Uncertainty principles compared for a linear-plus-quartic potential in three dimensions

(a) A particle in three dimensions has H = −∇² + V with V = r⁴/2 + r (ħ²/2m = 1). E₀ is its lowest energy. Find which inequalities for the kinetic energy T bound E₀, and how well.
(b) E₀ is its lowest energy with angular momentum ℓ = 1. The rest is as in (a).
(c) E₀ is its lowest energy with angular momentum ℓ = 2. The rest is as in (a).

Bounds are rounded outwards (lower ones down, upper ones up). Gaps and percentages come from the rounded numbers as printed.

(a) The ground state has no node, so work among radial states. Here ∇²ψ = ψ″ + 2ψ′/r, with weight r².

The radial field r^q has divergence (q + 2)r^(q − 1), so Cauchy–Schwarz gives 4T⟨r^(2q)⟩ ≥ (q + 2)²⟨r^(q − 1)⟩². The power means ⟨r^k⟩^(1/k) grow with k.

Hardy, q = −1. T ≥ (1/4)⟨1/r²⟩, so H ≥ U = r⁴/2 + r + 1/(4r²), and
  r²(U − 35/27) = r⁶/2 + r³ − 35r²/27 + 1/4 = (r − 2/3)²(r⁴/2 + 2r³/3 + 2r²/3 + 43r/27 + 43/81) + 41/2916 ≥ 0
gives E₀ ≥ 35/27 > 1.296.

Coulomb, q = 0. With s = 1/⟨1/r⟩, T ≥ 1/s², while ⟨r⁴⟩ ≥ s⁴ and ⟨r⟩ ≥ s. So ⟨H⟩ ≥ F = s⁴/2 + s + 1/s², and
  s²(F − 29/12) = s⁶/2 + s³ − 29s²/12 + 1 = (s − 11/12)²(s⁴/2 + 11s³/12 + 121s²/96 + 2195s/864 + 49013/41472) + 2651s/82944 + 41395/5971968 ≥ 0
gives E₀ ≥ 29/12 > 2.416.

Intermediate, q = 1/2. With s = ⟨r⟩, ⟨1/√r⟩² ≥ 1/s and T ≥ 25/(16s²), while ⟨r⁴⟩ ≥ s⁴ and ⟨r⟩ = s. So ⟨H⟩ ≥ F = s⁴/2 + s + 25/(16s²), and
  s²(F − 153/50) = s⁶/2 + s³ − 153s²/50 + 25/16 = s(s − 1)²(s³/2 + s² + 3s/2 + 3) + (36/25)(s − 25/24)² ≥ 0
gives E₀ ≥ 153/50 = 3.06.

Heisenberg, q = 1. With s = √⟨r²⟩, T ≥ 9/(4s²). But ⟨r⟩ ≤ s points the wrong way for r, so the minimum of s⁴/2 + s + 9/(4s²), about 3.689, is not shown to be a bound.

Upper bound. The mean energy of any trial state is at least E₀. The state ψ = e^(−a²r²/2) has ⟨rⁿ⁺²⟩/⟨rⁿ⟩ = (n + 3)/(2a²) and ⟨r⟩ = 2/(√π·a), and kinetic energy 3a²/2. So ⟨H⟩ = 3a²/2 + 15/(8a⁴) + 2/(√π·a), which has a minimum near a = 1.21, and a = 6/5 gives E₀ ≤ 54/25 + 3125/3456 + 5/(3√π) < 4.005.

So 3.060 ≤ E₀ ≤ 4.005, a gap of 24% of the zero-point energy. Numerically (uncertified) E₀ ≈ 3.9834. On the same scale the lower bounds 1.296, 2.416 and 3.060 miss it by 67%, 39% and 23%, and the upper by 0.54%.

(b) Writing ψ = rYf(r), with Y a spherical harmonic, makes f a radial function in 5 dimensions, with ∇²f = f″ + 4f′/r and weight r⁴.

The radial field r^q has divergence (q + 4)r^(q − 1), so Cauchy–Schwarz gives 4T⟨r^(2q)⟩ ≥ (q + 4)²⟨r^(q − 1)⟩².

Hardy, q = −1. T ≥ (9/4)⟨1/r²⟩, so H ≥ U = r⁴/2 + r + 9/(4r²), and
  r²(U − 29/8) = r⁶/2 + r³ − 29r²/8 + 9/4 = r(r − 11/10)²(r³/2 + 11r²/10 + 363r/200 + 1831/500) + (8941/4000)(r − 1)² + 987r/25000 + 59/4000 ≥ 0
gives E₀ ≥ 29/8 = 3.625.

Coulomb, q = 0. With s = 1/⟨1/r⟩, T ≥ 4/s², while ⟨r⁴⟩ ≥ s⁴ and ⟨r⟩ ≥ s. So ⟨H⟩ ≥ F = s⁴/2 + s + 4/s², and
  s²(F − 5) = s⁶/2 + s³ − 5s² + 4 = (s − 6/5)²(s⁴/2 + 6s³/5 + 54s²/25 + 557s/125 + 52103/25625) + (14112/25625)(s − 293/210)² ≥ 0
gives E₀ ≥ 5.

Intermediate, q = 1/2. With s = ⟨r⟩, ⟨1/√r⟩² ≥ 1/s and T ≥ 81/(16s²), while ⟨r⁴⟩ ≥ s⁴ and ⟨r⟩ = s. So ⟨H⟩ ≥ F = s⁴/2 + s + 81/(16s²), and
  s²(F − 91/16) = s⁶/2 + s³ − 91s²/16 + 81/16 = (s − 5/4)²(s⁴/2 + 5s³/4 + 75s²/32 + 157s/32 + 6709/3456) + (13475/13824)(s − 101/70)² ≥ 0
gives E₀ ≥ 91/16 > 5.687.

Heisenberg, q = 1. With s = √⟨r²⟩, T ≥ 25/(4s²). But ⟨r⟩ ≤ s points the wrong way for r, so the minimum of s⁴/2 + s + 25/(4s²), about 6.424, is not shown to be a bound.

Upper bound. The state f = e^(−a²r²/2) has ⟨rⁿ⁺²⟩/⟨rⁿ⟩ = (n + 5)/(2a²) and ⟨r⟩ = 8/(3√π·a), and kinetic energy 5a²/2. So ⟨H⟩ = 5a²/2 + 35/(8a⁴) + 8/(3√π·a), which has a minimum near a = 1.27, and a = 5/4 gives E₀ ≤ 125/32 + 224/125 + 32/(15√π) < 6.902.

So 5.687 ≤ E₀ ≤ 6.902, a gap of 18% of the height above the bottom of the well. Numerically (uncertified) E₀ ≈ 6.8644. On the same scale the lower bounds 3.625, 5.000 and 5.687 miss it by 47%, 27% and 17%, and the upper by 0.55%.

(c) Writing ψ = r²Yf(r), with Y a spherical harmonic, makes f a radial function in 7 dimensions, with ∇²f = f″ + 6f′/r and weight r⁶.

The radial field r^q has divergence (q + 6)r^(q − 1), so Cauchy–Schwarz gives 4T⟨r^(2q)⟩ ≥ (q + 6)²⟨r^(q − 1)⟩².

Hardy, q = −1. T ≥ (25/4)⟨1/r²⟩, so H ≥ U = r⁴/2 + r + 25/(4r²), and
  r²(U − 19/3) = r⁶/2 + r³ − 19r²/3 + 25/4 = (r − 4/3)²(r⁴/2 + 4r³/3 + 8r²/3 + 155r/27 + 181/81) + 2(r − 86/81)² + 601/26244 ≥ 0
gives E₀ ≥ 19/3 > 6.33.

Coulomb, q = 0. With s = 1/⟨1/r⟩, T ≥ 9/s², while ⟨r⁴⟩ ≥ s⁴ and ⟨r⟩ ≥ s. So ⟨H⟩ ≥ F = s⁴/2 + s + 9/s², and
  s²(F − 47/6) = s⁶/2 + s³ − 47s²/6 + 9 = (s − 7/5)²(s⁴/2 + 7s³/5 + 147s²/50 + 811s/125 + 1714/375) + 763s/9375 + 389/9375 ≥ 0
gives E₀ ≥ 47/6 > 7.83.

Intermediate, q = 1/2. With s = ⟨r⟩, ⟨1/√r⟩² ≥ 1/s and T ≥ 169/(16s²), while ⟨r⁴⟩ ≥ s⁴ and ⟨r⟩ = s. So ⟨H⟩ ≥ F = s⁴/2 + s + 169/(16s²), and
  s²(F − 43/5) = s⁶/2 + s³ − 43s²/5 + 169/16 = s(s − 29/20)²(s³/2 + 29s²/20 + 2523s/800 + 28389/4000) + (342481/64000)(s − 7/5)² + 98521s/1600000 + 118431/1600000 ≥ 0
gives E₀ ≥ 43/5 = 8.6.

Heisenberg, q = 1. With s = √⟨r²⟩, T ≥ 49/(4s²). But ⟨r⟩ ≤ s points the wrong way for r, so the minimum of s⁴/2 + s + 49/(4s²), about 9.471, is not shown to be a bound.

Upper bound. The state f = e^(−a²r²/2) has ⟨rⁿ⁺²⟩/⟨rⁿ⟩ = (n + 7)/(2a²) and ⟨r⟩ = 16/(5√π·a), and kinetic energy 7a²/2. So ⟨H⟩ = 7a²/2 + 63/(8a⁴) + 16/(5√π·a), which has a minimum near a = 1.31, and a = 4/3 gives E₀ ≤ 56/9 + 5103/2048 + 12/(5√π) < 10.07.

So 8.60 ≤ E₀ ≤ 10.07, a gap of 15% of the height above the bottom of the well. Numerically (uncertified) E₀ ≈ 10.013. On the same scale the lower bounds 6.33, 7.83 and 8.60 miss it by 37%, 22% and 14%, and the upper by 0.57%.